Ising model on the fcc lattice of corners and face centres, with J₁, J₁′, J₂′ and h

The infinite fcc lattice of corners and face centres consists of the integer points (x, y, z) with no odd coordinate (type A) or two (type B), with metric R² = x² + y² + z². Each site has a spin σ = ±1, and H = Σ J σᵢσⱼ − Σ h σᵢ, counting each pair once, with couplings labelled by symmetry class.

class | R² | example | pairs per site
1 | 2 | (0,0,0) to (1,1,0), A–B | 3
1′ | 2 | (1,1,0) to (1,0,1), B–B | 3
2′ | 4 | (0,0,0) to (2,0,0), A–A | 3/4

Bound the ground-state energy per site, E₀, for (J₁, J₁′, J₂′, h) = (4, 1, 3, 34), (−20, 21, 4, 3), (5, 5, 1, 55) and (5, 3, 2, 1).

With spatial averages M = ⟨σ⟩ and C = ⟨σᵢσⱼ⟩, the energy per site is E = 3J₁C₁ + 3J₁′C₁′ + (3/4)J₂′C₂′ − (1/4)hM_A − (3/4)hM_B. An inequality that holds in every state of a small cluster can be averaged over all the cluster's symmetry images. That makes it a linear constraint on these moments in any configuration, periodic or not. Below, a, b, c, … are the values on a cluster's sites, in order, and brackets give the classes of their pairs. Each step adds a constraint that the last optimum violates, and minimizes E again. The steps were picked from a wider search, with the final certificate known.

For (4, 1, 3, 34), E = −(17/2)M_A − (51/2)M_B + 12C₁ + 3C₁′ + (9/4)C₂′. Term by term, E ≥ −205/4 at the moments (M_A, M_B, C₁, C₁′, C₂′) = (1, 1, −1, −1, −1).
On the pair a (0,0,0), b (1,1,0) [types AB; in class 1], L₁ = ⟨(1−a)(1−b)⟩ = 1 − M_A − M_B + C₁ ≥ 0. It was −2 at the last optimum; now linear programming gives E ≥ −137/4 at (−1, 1, −1, −1, −1).
On (1,1,0), (1,0,1) [types BB; in class 1′], L₂ = ⟨(1−a)(1−b)⟩ = 1 − 2M_B + C₁′ ≥ 0. It was −2; now E ≥ −113/4 at (−1, 1, −1, 1, −1).
On (0,0,0), (2,0,0) [types AA; in class 2′], L₃ = ⟨(1+a)(1+b)⟩ = 1 + 2M_A + C₂′ ≥ 0. It was −2; now E ≥ −99/4 at (0, 1, 0, 1, −1).
The certificate is E + 99/4 = 12L₁ + 3L₂ + (7/4)L₃ + (15/2)(1 − M_B) + (1/2)(1 + C₂′), in which no term is negative. From above, a search of periodic cells suggests σ = −1 only at (0,0,0), with periods (2,2,0), (2,0,2), (0,2,2) (8-site cell). Per cell 12 of 24, 0 of 24 and 6 of 6 pairs are antiparallel, which matches the optimum, so E₀ = −99/4.
Relative to the ordering energy (a uniformly random configuration’s energy minus this one’s), 99/4, the gap went 107%, 38%, 14%, 0, and dropping one constraint reopens it to 83% (L₁), 24% (L₂) or 14% (L₃). For general couplings the multipliers are 3J₁ on L₁, 3J₁′ on L₂, (12J₁ − h)/8 on L₃, (3h − 12J₁ − 24J₁′)/4 on (1 − M_B) and (6J₂′ + h − 12J₁)/8 on (1 + C₂′). Varying h alone, the proof holds for 30 ≤ h ≤ 48. Below 30 the structure is beaten by σ = −1 on type A and σ = +1 on type B, with moments (−1, 1, −1, 1, 1).

For (−20, 21, 4, 3), E = −(3/4)M_A − (9/4)M_B − 60C₁ + 63C₁′ + 3C₂′. With L₁ to L₃, E ≥ −507/4 at (1, 0, 1, −1, −1).
On the sites of L₃, L₄ = ⟨(1−a)(1−b)⟩ = 1 − 2M_A + C₂′ ≥ 0. It was −2; now E ≥ −126 at (0, 0, 1, −1, −1).
On the equilateral triangle a (0,0,0), b (1,1,0), c (1,0,1) [types ABB; ab, ac in class 1; bc in 1′], ⟨(b+c−a)²⟩ = 3 − 4C₁ + 2C₁′ ≥ 1, as the sum is odd, so L₅ = 1 − 2C₁ + C₁′ ≥ 0. It was −2; now E ≥ −66 at (0, 0, 0, −1, −1).
On (1,1,0), (1,0,1), (0,1,1) [types BBB; all pairs in class 1′], (a+b+c)² ≥ 1 gives L₆ = 1 + 3C₁′ ≥ 0. It was −2; now E ≥ −179/4 at (0, 1/3, 1/3, −1/3, −1).
On (0,0,0), (2,0,0), (1,1,0) [types AAB; ac, bc in 1; ab in 2′], (a+b−c)² ≥ 1 gives L₇ = 1 − 2C₁ + C₂′ ≥ 0. It was −2/3; now E ≥ −43 at (1/3, 1/3, 1/3, −1/3, −1/3).
On the tetrahedron a (0,0,0), b (2,1,1), c (1,2,1), d (1,1,2) [types ABBB; bc, bd, cd in 1′; ab, ac, ad in a further class 3, with R² = 6], ⟨(a+b+c+d−1)²⟩ = 5 − 2M_A − 6M_B + 6C₁′ + 6C₃ ≥ 1, so 2 − M_A − 3M_B + 3C₁′ + 3C₃ ≥ 0. On a (0,0,0), b (2,0,0), c (1,1,0), d (1,0,1), e (0,1,1) [types AABBB; ac, ad, ae, bc, bd in 1; cd, ce, de in 1′; ab in 2′; be in 3], ⟨(c+d+e−a−b)²⟩ = 5 − 10C₁ + 6C₁′ + 2C₂′ − 2C₃ ≥ 1, so 2 − 5C₁ + 3C₁′ + C₂′ − C₃ ≥ 0. Adding these two with weights 1 and 3 cancels C₃ and leaves L₈ = 8 − M_A − 3M_B − 15C₁ + 12C₁′ + 3C₂′ ≥ 0. It was −10/3; now E ≥ −81/2 at (1/3, −7/9, 1/3, −1/3, −1/3).
On a (0,0,0), b (2,0,0), c (1,1,0), d (1,0,1), e (0,1,1), f (2,1,1), g (1,2,1) [types AABBBBB], add these lines, whose means follow the arrows:
  −2(ae + bf) − 6(ac + ad + bc + bd) → −28C₁
  7cd + 3(ce + cf + de + df) + eg + fg − cg → 20C₁′
  6ab → 6C₂′
  ef − dg → 0, in a further class 2″, with R² = 4
  2(ag + bg) − 2(af + be) → 0, in class 3
Over 2⁷ states the least sum is −14, so L₉ = 7 − 14C₁ + 10C₁′ + 3C₂′ ≥ 0. It was −2; now E ≥ −40 at (2/3, −2/9, 1/3, −1/3, 1/3).
The certificate is E + 40 = (181/8)L₅ + (77/8)L₆ + (3/4)L₈ + (1/4)L₉. Take σ = −1 only at (0,0,0), (1,1,0), (0,1,1), (0,1,3), with periods (2,0,0), (0,2,0), (0,0,4) (8-site cell). Per cell 8 of 24, 16 of 24 and 2 of 6 pairs are antiparallel, and the moments are (0, 0, 1/3, −1/3, 1/3), so E₀ = −40.
Relative to the ordering energy, 40, the gap went 217%, 215%, 65%, 12%, 7.5%, 1.3%, 0, and dropping one constraint reopens it to 16% (L₅), 48% (L₆), 3.1% (L₈) or 1.3% (L₉). The simpler choice of σ = −1 only at (1,0,1), with periods (2,0,0), (0,2,0), (0,0,2) (4-site cell) has moments (1, 1/3, 1/3, −1/3, 1), so the certificate's nonzero term is L₉ = 2, and it lies (1/4)·2 = 1/2 above the lower bound.

For (5, 5, 1, 55), E = −(55/4)M_A − (165/4)M_B + 15C₁ + 15C₁′ + (3/4)C₂′. With L₁ to L₉, E ≥ −59/2 at (0, 1/3, −2/3, −1/3, −1).
On the sites of L₇, (a+b+c)² ≥ 1 gives L₁₀ = 1 + 2C₁ + C₂′ ≥ 0. It was −4/3; now E ≥ −343/12 at (1/3, 1/3, −1/3, −1/3, −1/3).
On the tetrahedron a (0,0,0), b (2,0,0), c (1,1,0), d (1,0,1) [types AABB; ac, ad, bc, bd in 1; cd in 1′; ab in 2′], ⟨(a+b+c+d−1)²⟩ = 5 − 4M_A − 4M_B + 8C₁ + 2C₁′ + 2C₂′ ≥ 1, so L₁₁ = 2 − 2M_A − 2M_B + 4C₁ + C₁′ + C₂′ ≥ 0. It was −4/3; now E ≥ −83/3 at (2/3, 1/3, 0, −1/3, 1/3).
On the regular tetrahedron a (0,0,0), b (1,1,0), c (1,0,1), d (0,1,1) [types ABBB; ab, ac, ad in 1; bc, bd, cd in 1′], ⟨(a+b+c+d−1)²⟩ = 5 − 2M_A − 6M_B + 6C₁ + 6C₁′ ≥ 1, so L₁₂ = 2 − M_A − 3M_B + 3C₁ + 3C₁′ ≥ 0. It was −2/3; now E ≥ −55/2 at (1/2, 1/2, 0, 0, 0).
On the tetrahedron a (0,0,0), b (2,1,1), c (1,2,1), d (1,1,2) [types ABBB; bc, bd, cd in 1′; ab, ac, ad in 3], ⟨(b+c+d−a−1)²⟩ = 5 + 2M_A − 6M_B + 6C₁′ − 6C₃ ≥ 1, so 2 + M_A − 3M_B + 3C₁′ − 3C₃ ≥ 0. On a (0,0,0), b (2,0,0), c (1,1,0), d (1,0,1), e (0,1,1) [types AABBB; ac, ad, ae, bc, bd in 1; cd, ce, de in 1′; ab in 2′; be in 3], ⟨(a+b+c+d+e−2)²⟩ = 9 − 8M_A − 12M_B + 10C₁ + 6C₁′ + 2C₂′ + 2C₃ ≥ 1, so 4 − 4M_A − 6M_B + 5C₁ + 3C₁′ + C₂′ + C₃ ≥ 0. Adding these two with weights 1 and 3 cancels C₃ and leaves L₁₃ = 14 − 11M_A − 21M_B + 15C₁ + 12C₁′ + 3C₂′ ≥ 0. It was −2; now E ≥ −109/4 at (1/4, 3/4, 0, 1/2, −1/2).
The certificate is E + 109/4 = (93/8)L₁ + (105/8)L₂ + (3/8)L₁₁ + (1/8)L₁₃. Take σ = −1 only where 2x + z ≡ 0 mod 4 (8-site cell). Per cell 16 of 24, 8 of 24 and 2 of 6 pairs are antiparallel, and the moments are (0, 2/3, −1/3, 1/3, 1/3), so E₀ = −109/4.
Relative to the ordering energy, 109/4, the gap went 8.3%, 4.9%, 1.5%, 0.92%, 0, and dropping one constraint reopens it to 33% (L₁), 38% (L₂), 0.61% (L₁₁) or 0.92% (L₁₃). The simpler choice of σ = −1 on type A and σ = +1 on type B has moments (−1, 1, −1, 1, 1), so the certificate's nonzero term is L₁₃ = 4, and it lies (1/8)·4 = 1/2 above the lower bound.

For (5, 3, 2, 1), E = −(1/4)M_A − (3/4)M_B + 15C₁ + 9C₁′ + (3/2)C₂′. With L₁ to L₁₃, E ≥ −16 at (0, −2/3, −1, −1/3, 1).
On the sites of L₅, (a+b+c)² ≥ 1 gives L₁₄ = 1 + 2C₁ + C₁′ ≥ 0. It was −4/3; now E ≥ −17/2 at (0, 0, −1/3, −1/3, −1/3).
On a (0,0,0), b (2,0,0), c (1,1,0), d (0,2,0), e (1,0,1), f (0,1,1), g (2,1,1), k (1,2,1), l (1,1,2) [types AABABBBBB], add:
  −2(c + e + f + g + k + l) → −12M_B
  12ac + 7(ae + af + bc + be + bg + cd + df + dk) → 68C₁
  7(ce + cf + cg + ck + eg + fk) + 2(ef + gl + kl) → 48C₁′
  7(ab + ad) → 14C₂′
  5(ag + ak) − 2(al + bk + bl + dg + dl) → 0, in class 3
Over 2⁹ states the least sum is −34, so L₁₅ = 17 − 6M_B + 34C₁ + 24C₁′ + 7C₂′ ≥ 0. It was −14/3; now E ≥ −8 at (1/3, −7/9, −1/3, −1/3, −1/3).
On a (0,0,0), b (2,0,0), c (1,1,0), d (0,2,0), e (2,2,0), f (1,0,1), g (0,1,1), k (2,1,1), l (1,2,1), m (0,0,2), o (1,1,2) [types AABAABBBBAB], add:
  −2(e + m) → −4M_A
  6(ac + ce) + 4(af + ag + bc + cd + ek + el + fm + gm + mo) + 3(bf + bk + dg + dl) → 60C₁
  4(cf + cg + ck + cl + fg + fo + go) + 3(fk + gl) + 2(kl + ko + lo) → 40C₁′
  2(ab + ad + am + be + de) → 10C₂′
Over 2¹¹ states the least sum is −30, so L₁₆ = 15 − 2M_A + 30C₁ + 20C₁′ + 5C₂′ ≥ 0. It was −4; now E ≥ −15/2 at (5/43, 7/129, −55/129, −19/129, 25/129).
The certificate is E + 15/2 = (7/2)L₁₄ + (1/8)L₁₅ + (1/8)L₁₆. Take σ = −1 only at (0,0,0), (0,1,1), (1,1,2), (0,1,3), with periods (2,0,0), (0,2,0), (0,0,4) (8-site cell). Per cell 16 of 24, 16 of 24 and 2 of 6 pairs are antiparallel, and the moments are (0, 0, −1/3, −1/3, 1/3), so E₀ = −15/2.
Relative to the ordering energy, 15/2, the gap went 113%, 13%, 6.7%, 0, and dropping one constraint reopens it to 28% (L₁₄), 4.8% (L₁₅) or 6.7% (L₁₆). The simpler choice of σ = −1 only where y ≡ 1 mod 2 (4-site cell) has moments (1, −1/3, −1/3, −1/3, 1), so the certificate's nonzero terms are L₁₅ = 20/3 and L₁₆ = 4/3, and it lies (1/8)·(20/3) + (1/8)·(4/3) = 1 above the lower bound.

The searches whose results were kept took 2 s.